The 3dσ level of ClNa²⁷⁺ at R = 0.8 bohr

An electron in ℝ³ has H = −½Δ − 17/r_A − 11/r_B in atomic units, with A and B fixed 0.8 apart. In ξ = (r_A+r_B)/0.8 and η = (r_B−r_A)/0.8, 3dσ has axial angular momentum m = 0, no node in ξ and 2 nodes in η. We enclose the 3dσ eigenvalue E.

Bounds are rounded outwards (lower ones down, upper ones up). Gaps and percentages come from the printed numbers, unless stated otherwise.

At R = 0 the level is the 3d state of charge 28, at −392/9. 1sσ, 2pσ and 3dσ never cross, so at large R they end at −289/2 (n = 1 on A), −121/2 (n = 1 on B) and −289/8 (n = 2 on A), 3dσ with parabolic numbers n₁ = 0, n₂ = 1. The multipole series −289/8 − 11/R − 33/(17R²) − 66/(289R³) estimates −53.35, without proof.

With E = −(25/8)p², 2r_Ar_B(H−E) splits into
X = −∂(ξ²−1)∂ + p²(ξ²−1) − 22.4ξ on ξ > 1 and Y = −∂(1−η²)∂ + p²(1−η²) − 4.8η on |η| < 1.
Let α be X's lowest eigenvalue, and β Y's third. Both grow with p, and they cancel at the p of 3dσ. So any p and λ with α ≥ λ ≥ −β prove E ≥ −(25/8)p², and the reverse inequalities prove the reverse.

For a lower bound take p = 4.17 and λ = −16, and put ν = 22.4/2p = 1120/417 and x = 8.34(ξ−1). Expand in Laguerre functions, f = e^(−x/2) Σ cₖLₖ(x). X is the diagonal 16.68(k+1/2) − ν(ν−1) − 22.4, plus D†D with D = x d/dx + x/2 − 703/417. D†D is a sum of squares that link neighbouring k. Dropping the squares that reach k ≥ 2 can only lower X + 16. It leaves a diagonal tail ≥ 30.7 and this form, exact in the proof and rounded here:
−2.588c₀² + 14.09c₁² + (1.686c₀ + c₁)².
Gaussian elimination, here and below on the exact form, gives the pivots 0.254 (c₀), 3.91 (c₁). Each negative one counts an eigenvalue under λ, and with no negative pivot, α ≥ −16.

On series Σ (2l+1)uₗPₗ(η) of Legendre polynomials, Y − 16 has the form Σ [(2l+1)(l²+l−20.8)uₗ² + 4.8(l+1)(uₗ−uₗ₊₁)² + 17.3889(l+1)(l+2)(uₗ−uₗ₊₂)²/(2l+3)]. Dropping the squares that reach l ≥ 8 leaves a tail ≥ 51.2 and this symmetric 8×8 band matrix:
l | diagonal | to l+1 | to l+2 | pivot
0 | −4.407 | −4.8 | −11.59 | −4.41
1 | −21.13 | −9.6 | −20.87 | −15.9
2 | −8.598 | −14.4 | −29.81 | 22.5
3 | 31.51 | −19.2 | −38.64 | 43.9
4 | 113.2 | −24 | −47.42 | 30.4
5 | 248.8 | −28.8 | −56.18 | 86.8
6 | 385.4 | −33.6 | – | 128
7 | 617.8 | – | – | 478
With 2 negative pivots, β ≥ 16 and E ≥ −(25/8)(4.17)² ≥ −54.35.

For an upper bound keep every square, but set the coefficients with k ≥ 2 or l ≥ 8 to zero, which can only raise α and β. At p = 4.15, λ = −15.97 and ν = 224/83, X + 15.97 gives
−2.715c₀² + 13.89c₁² + (1.699c₀ + c₁)² + (0.6988c₁)²,
which is about −0.82 at (c₀, c₁) = (8, −1), so α < −15.97. Y − 15.97 gives Σ [(2l+1)(l²+l−20.77)uₗ² + 4.8(l+1)(uₗ−uₗ₊₁)² + 17.2225(l+1)(l+2)(uₗ−uₗ₊₂)²/(2l+3)]:
l | diagonal | to l+1 | to l+2 | pivot
0 | −4.488 | −4.8 | −11.48 | −4.49
1 | −21.24 | −9.6 | −20.67 | −16.1
2 | −8.844 | −14.4 | −29.52 | 21.0
3 | 31.15 | −19.2 | −38.27 | 42.5
4 | 112.8 | −24 | −46.97 | 25.0
5 | 248.2 | −28.8 | −55.64 | 50.4
6 | 449.7 | −33.6 | – | −78.4
7 | 729.0 | – | – | 1167
With 3 negative pivots, β < 15.97 and E < −53.82.

Keeping N Laguerre and L Legendre terms, and tuning p, gives these bounds on E. The spreads are the distances between the two bounds on α, and on β, at the true p.
N | L | α spread | β spread | lower | upper | gap/(−E) | time
0 | 0 | – | – | −354 | none | – | 8 ms
2 | 4 | 0.006 | 4 | −61.5 | −49.5 | 22% | 9 ms
2 | 6 | 0.006 | 0.9 | −56.9 | −53.6 | 6.1% | 8 ms
2 | 8 | 0.006 | 0.02 | −54.005 | −53.934 | 0.13% | 6 ms
3 | 10 | 2×10⁻⁶ | 9×10⁻⁵ | −53.94002 | −53.93974 | 0.00052% | 7 ms
3 | 12 | 2×10⁻⁶ | 2×10⁻⁷ | −53.9397592 | −53.9397528 | 1.2×10⁻⁵% | 7 ms
4 | 12 | 8×10⁻⁹ | 2×10⁻⁷ | −53.93975434 | −53.93975375 | 1.1×10⁻⁶% | 8 ms
The first row, with no squares, solves 2p + 11.2/p − 125.44/p² = 21.2. With long cuts but one whole group of squares omitted, the bound is −205 without p²(1−η²) (280% too low), −65.1 without 4.8(1−η) (21% too low) and −61.1 without D†D (13% too low). The estimate −53.35 was 1.1% too high.

Uncertified, the eigenfunctions of X and Y for 3dσ have ⟨ξ⟩ = 1.150, ⟨ξ²⟩ = 1.344, ⟨η⟩ = 0.407 and ⟨η²⟩ = 0.352. So ⟨1/r_A⟩ = (5/2)(1.150 + 0.407)/(1.344 − 0.352) = 3.92, ⟨1/r_B⟩ = (5/2)(1.150 − 0.407)/(1.344 − 0.352) = 1.87. Their unrounded values give ⟨−½Δ⟩ = 33.3 and, by the virial theorem, dE/dR = 26.

Changing the number of ξ nodes from 0, cuts that reach a gap of 0.01% before rounding give:
level | ξ, η nodes | p | N | L | E
3dσ | 0, 2 | 4.2 | 3 | 9 | [−53.943, −53.939]
4dσ | 1, 2 | 3.0 | 4 | 8 | [−27.958, −27.956]
5dσ | 2, 2 | 2.3 | 5 | 7 | [−16.934, −16.932]
6dσ | 3, 2 | 1.9 | 6 | 7 | [−11.435, −11.434]
7dσ | 4, 2 | 1.6 | 8 | 7 | [−8.2778, −8.2776]
Written as −784/(2(n−δ)²), their midpoints have the quantum defects δ ≈ 0.304, 0.255, 0.189, 0.145 and 0.118.